Stretching zero-point energy of CNCN

Consider the 3 bonds of CNCN, leaving out all other motion: 1 is C–N (1.178 Å, a = 2.19 Å⁻¹); 2 is C–N (1.305 Å, a = 2.02 Å⁻¹); 3 is C–N (1.154 Å, a = 2.19 Å⁻¹). With Δrᵢ a bond's extension and aᵢ its Morse parameter, let xᵢ = aᵢΔrᵢ ∈ ℝ, pᵢ = −i∂/∂xᵢ and yᵢ = 1 − exp(−xᵢ). Wilson's kinetic matrix and B3LYP/def2-TZVPP force constants, rounded and without couplings under 0.4%, give symmetric matrices g and f. In cm⁻¹, H = p·gp + y·fy, with

p·gp = 12.5(p₁² + p₃²) + 10.6p₂² − 11p₁p₂ − 12p₂p₃,
y·fy = 85500y₁² + 54600y₂² + 99500y₃² + 6300y₁y₂ − 5200y₁y₃ + 7700y₂y₃.

Bound its lowest eigenvalue E. All claims are about this model, not about experiment.

Bounds, including any figure marked "at least", are rounded outwards (lower ones down, upper ones up); within lower bounds, ε and d·η/2 are rounded up, while the full N is shrunk slightly. The percentages below come from the printed numbers.

Uncoupled, each bond would be a Morse oscillator with energy √(gᵢᵢfᵢᵢ) − gᵢᵢ/4, in all 1030.679 + 758.113 + 1112.110 = 2900.902. Since |2gᵢⱼpᵢpⱼ| ≤ ε(gᵢᵢpᵢ² + gⱼⱼpⱼ²) for ε = |gᵢⱼ|/√(gᵢᵢgⱼⱼ), and likewise for f, paying for the cross terms leaves the shares (0.522, 0, 0.478) of the gᵢᵢ and (0.924, 0.9, 0.918) of the fᵢᵢ. With a share that small, this way of separating the bonds gives no useful bound.

Completing a square with any vector field F(x) gives p·gp ≥ div F − F·g⁻¹F. Take F = N(y − η) for a matrix N with diagonal d, so that div F = Σdᵢ(1 − yᵢ), and put η = f⁻¹d/2. What remains is a quadratic form, and

E ≥ tr N − d·η/2 whenever f − Nᵀg⁻¹N ⪰ 0.

For N = diag(679.5, 302.6, 716.8) that matrix has the pivots 31700, 31200, 8.53, and E ≥ 1698.9 − 3.01. The choice N = √(gf) makes the matrix vanish. Its trace is half the sum of the harmonic frequencies 965.2, 2146.5, 2388.0, which before their rounding is at least 2749.84. It has d = (1003.54, 666.40, 1079.90) and η = (0.00583, 0.00539, 0.00537), whose unrounded values give d·η/2 ≤ 7.63. A rounded version that passes the test exactly is N = [1003.54, −161.2, −50.35; −260.87, 666.4, −317.83; −45.23, −164.21, 1079.89], which gives 2742.20.

From above, take the product of exp(−bᵢ(1 − mᵢ)xᵢ + bᵢyᵢ), with b = (82.7, 71.77, 89.22) and means ⟨y⟩ = m = (0.00598, 0.00623, 0.00552). Its energy is 1446.34 (kinetic) + 1446.38 (variances) + 8.54 (m·fm). Ritz's method multiplies it by polynomials in y. Each distance below is to the best opposite bound, 2742.21 or 2742.61, relative to the anharmonic correction 7.63.

method | bound | distance | time
N diagonal | ≥ 1695.89 | 13700% | 30 ms
N on bonds that meet (7 entries) | ≥ 2672.3 | 921% | 20 ms
N full (9 entries) | ≥ 2742.21 | 5.2% | 3 ms
degree 0 (1 function) | ≤ 2901.3 | 2090% | 20 ms
degree 2 (10 functions) | ≤ 2760.3 | 237% | 20 ms
degree 4 (35 functions) | ≤ 2744.9 | 35% | 20 ms
degree 6 (84 functions) | ≤ 2742.94 | 9.6% | 20 ms
degree 8 (165 functions) | ≤ 2742.66 | 5.9% | 30 ms
degree 12 (455 functions) | ≤ 2742.61 | 5.2% | 30 ms

So 2742.21 ≤ E ≤ 2742.61 for CNCN, and the uncoupled value is too high by at least 150.

Forcing some entries of N to zero, and maximizing its trace again, shows what the 3 kinds of pair with the largest |NᵢⱼNⱼᵢ| are worth; the loss is the fall in the lower bound. Couplings are relative to the geometric mean of the diagonal, and the correlation of the y's is the Ritz state's.

pairs | bonds | in g | in f | correlation | loss
(2,3) | C–N, C–N | −0.521 | 0.052 | −0.319 | 440
(1,2) | C–N, C–N | −0.478 | 0.046 | −0.295 | 380
(1,3) | C–N, C–N | 0 | −0.028 | −0.005 | 70

Gaps and ratios use the printed bounds unless stated. Intermediate decimals and uncertified values are each rounded from full precision. The final lower bound is that of the full N, kept to eight decimals. The rounded N that is printed proves less.